Two electrons in a prolate quantum dot

Two electrons in a trap with frequencies 2, 2 and 1 have the relative Hamiltonian H = p² + ¼[4(x² + y²) + z²] + λ/r on ℝ³, in oscillator units, with λ = 4. E₁ ≤ E₂ ≤ … are its singlet levels that are odd in z, with angular momentum 3 about that axis.

Bounds, including ρ, are rounded outwards (lower ones down, upper ones up). Gaps come from the printed numbers.

At λ = 0, the levels (i + ½) + 2(j + 1), with i odd and j = 3, 5, …, begin with 9.5 at (1, 3), 11.5 at (3, 3), 13.5 at (1, 5), 13.5 at (5, 3) and 15.5 at (3, 5). The tangent 4/r ≥ 6/2.82 − 2r²/2.82³ takes 0.35673 off each squared trap frequency, leaving modes 0.8020 and 1.9087. So E₁ ≥ 10.965 from 2.1277 + 1.5 × 0.8020 + 4 × 1.9087 and E₂ ≥ 12.569 from 2.1277 + 3.5 × 0.8020 + 4 × 1.9087.

Trial functions are rᵏ Y(l, m = 3) exp(−0.35r²), with θ the angle from the z axis and |l| ≤ k ≤ D. H sends rᵏ to [l(l + 1) − k(k + 1)]rᵏ⁻² + λrᵏ⁻¹ + (1.4k + 2.1)rᵏ + (0.51 − 0.75 cos²θ)rᵏ⁺², and between l = 4, 6 and 8, cos²θ has diagonal 3/11, 13/33, 25/57 and couplings √(48/1573) and √(88/1989).

Levels rise with λ, and if Eₙ₊₁ ≥ ρ, a state with mean η < ρ and variance σ² proves Eₙ ≥ η − σ²/(ρ − η). So start from E₅ ≥ 15.5, and raise λ while the Ritz value of E₄ (D = 28) stays under that.
λ | Ritz values just below η | η − σ²/(ρ − η) | from here on
4 | 11.08, 12.85, 14.70 | 14.9829 − (8.4×10⁻¹⁰)/(15.5 − 14.9829) | E₄ ≥ 14.982

At λ = 4, take ρ = 14.982. On the lowest three Ritz vectors, each negative eigenvalue μ of H − ρ against (H − ρ)² gives one of Lehmann's lower bounds ρ + 1/μ, from E₃ down. E₁'s gap is relative to its Coulomb shift 1.58.
D | functions | E₃ | E₂ | E₁ | σ² for E₁ | gap | time
6 | 4 | [12.27, 15.73] | [11.03, 13.67] | ≤ 11.176 | 0.47 | – | 8 ms
8 | 9 | [12.66, 15.14] | [11.07, 13.05] | ≤ 11.096 | 0.094 | – | 10 ms
12 | 25 | [12.94, 14.78] | [12.51, 12.86] | [11.08281, 11.08335] | 0.0014 | 0.034% | 20 ms
16 | 49 | [14.626, 14.702] | [12.84501, 12.84538] | [11.0832444, 11.0832468] | 8.9×10⁻⁶ | 0.00015% | 30 ms
24 | 121 | [14.6992858, 14.6992942] | [12.845329680, 12.845329694] | [11.083246325, 11.083246326] | 1.2×10⁻¹⁰ | 6.3×10⁻⁸% | 80 ms
For E₁ alone, ρ = 12.569 would have served too. E₁'s trial state has weights 0.8179, 0.1617, 0.0186, 0.0016, 0.0001 in l = 4, 6, 8, 10, 12, and under 0.0001 in each other l.